An expectation value from energy bounds for a Hulthén potential with exponential terms

(a) A particle in three dimensions has H = −∇² + V with V = −2/(e^r − 1) − 4e^(−r) (ħ²/2m = 1). E₀ is its lowest energy. Enclose ⟨1 − e^(−r)⟩₀, the average in the eigenstate of energy E₀.
(b) As in (a), with V = −6/(e^r − 1) − 4e^(−r).

Bounds are rounded outwards (lower ones down, upper ones up). Gaps and percentages come from the rounded numbers as printed.

(a) The ground state has no node, so work among s states. On u = rψ, with u(0) = 0, H acts as −u″ + Vu. Put z = 1 − e^(−r) ∈ (0, 1), so that z′ = 1 − z and V = −2/z − 2 + 4z.

If H + λO ≥ e, then E₀ + λ⟨O⟩₀ ≥ e. With an upper bound on E₀, each sign of λ bounds ⟨O⟩₀ from one side. Here O = z. Take u = (1 + z)φ with φ = z e^(−5r/4), so that u′/φ = 1/z − 1/4 − 13z/4. Averaging over the normalized φ², ⟨zⁿ⁺¹⟩/⟨zⁿ⟩ = 2(n + 3)/(2n + 11), so ⟨1/z²⟩ = 63/8, ⟨1/z⟩ = 9/4, ⟨z⟩ = 6/11, ⟨z²⟩ = 48/143 and ⟨z³⟩ = 32/143. Then
  norm = ⟨1 + 2z + z²⟩ = 1 + 12/11 + 48/143 = 347/143
  kinetic = ⟨1/z² − 1/(2z) − 103/16 + 13z/8 + 169z²/16⟩ = 63/8 − 9/8 − 103/16 + 39/44 + 39/11 = 835/176
  potential = ⟨−2/z − 6 − 2z + 6z² + 4z³⟩ = −9/2 − 6 − 12/11 + 288/143 + 128/143 = −191/22
and E₀ ≤ (835/176 − 191/22)/(347/143) = −9009/5552 < −1.6226. That decimal is used below.

For real W(r), integrating ‖u′ + Wu‖² by parts gives H = A†A + U, with A = d/dr + W and U = V + W′ − W² (it is enough to treat u that vanish near r = 0). As A†A ≥ 0, H ≥ inf U, and a number lies under U if the difference can be written with no negative term.

With λ = 1/2, V becomes −2/z − 2 + 9z/2. For W = −1/z + 39/25 + 4z/5,
  W′ = 1/z² − 1/z + 4/5 − 4z/5 and W² = 1/z² − 78/(25z) + 521/625 + 312z/125 + 16z²/25
  U = 3/(25z) − 1271/625 + 301z/250 − 16z²/25
  z(U + 34/25) = 3/25 − 421z/625 + 301z²/250 − 16z³/25 = (z − 2/5)²(2301/3500 − 16z/25) + (121/3500)(z − 36/55)² ≥ 0
so H + (1/2)O ≥ −34/25 = −1.36. Hence ⟨O⟩₀ ≥ (−34/25 + 1.6226)/(1/2) = 1313/2500 > 0.525.

With λ = −1/2, V becomes −2/z − 2 + 7z/2. For W = −1/z + 23/15 + 2z/3,
  W′ = 1/z² − 1/z + 2/3 − 2z/3 and W² = 1/z² − 46/(15z) + 229/225 + 92z/45 + 4z²/9
  U = 1/(15z) − 529/225 + 71z/90 − 4z²/9
  z(U + 971/500) = 1/15 − 1841z/4500 + 71z²/90 − 4z³/9 = (z − 3/8)²(434879/972000 − 4z/9) + (7921/972000)(z − 483/712)² ≥ 0
so H − (1/2)O ≥ −971/500 = −1.942. Hence ⟨O⟩₀ ≤ (−971/500 + 1.6226)/(−1/2) = 1597/2500 < 0.639.

So 0.525 ≤ ⟨1 − e^(−r)⟩₀ ≤ 0.639, a gap of 60% of the observable's standard deviation (0.189). Numerically (uncertified) ⟨1 − e^(−r)⟩₀ ≈ 0.5943. On the same scale the lower bound misses it by 37%, and the upper by 24%.

(b) Put z = 1 − e^(−r) ∈ (0, 1), so that z′ = 1 − z and V = −6/z + 2 + 4z.

Take u = (1 + 2z/3)φ with φ = z e^(−3r), so that u′/φ = 1/z − 8/3 − 10z/3. Averaging over the normalized φ², ⟨zⁿ⁺¹⟩/⟨zⁿ⟩ = (n + 3)/(n + 9), so ⟨1/z²⟩ = 28, ⟨1/z⟩ = 4, ⟨z⟩ = 1/3, ⟨z²⟩ = 2/15 and ⟨z³⟩ = 2/33. Then
  norm = ⟨1 + 4z/3 + 4z²/9⟩ = 1 + 4/9 + 8/135 = 203/135
  kinetic = ⟨1/z² − 16/(3z) + 4/9 + 160z/9 + 100z²/9⟩ = 28 − 64/3 + 4/9 + 160/27 + 40/27 = 392/27
  potential = ⟨−6/z − 6 + 4z + 56z²/9 + 16z³/9⟩ = −24 − 6 + 4/3 + 112/135 + 32/297 = −13726/495
and E₀ ≤ (392/27 − 13726/495)/(203/135) = −19618/2233 < −8.785. That decimal is used below.

With λ = 4, V becomes −6/z + 2 + 8z. For W = −1/z + 141/40 + 17z/20,
  W′ = 1/z² − 1/z + 17/20 − 17z/20 and W² = 1/z² − 141/(20z) + 17161/1600 + 2397z/400 + 289z²/400
  U = 1/(20z) − 12601/1600 + 463z/400 − 289z²/400
  z(U + 223/30) = 1/20 − 2123z/4800 + 463z²/400 − 289z³/400 = (z − 1/4)²(637/800 − 289z/400) + 3/12800 + 19z/19200 ≥ 0
so H + 4O ≥ −223/30 > −7.4334. Hence ⟨O⟩₀ ≥ (−223/30 + 8.785)/4 = 811/2400 > 0.3379.

With λ = −4, V becomes 2 − 6/z. For W = 7/2 − 1/z,
  W′ = 1/z² − 1/z and W² = 1/z² − 7/z + 49/4
  U = −41/4
so H − 4O ≥ −41/4 = −10.25. Hence ⟨O⟩₀ ≤ (−41/4 + 8.785)/(−4) = 293/800 < 0.3663.

So 0.3379 ≤ ⟨1 − e^(−r)⟩₀ ≤ 0.3663, a gap of 18% of the observable's standard deviation (0.154). Numerically (uncertified) ⟨1 − e^(−r)⟩₀ ≈ 0.35702. On the same scale the lower bound misses it by 12%, and the upper by 6.0%.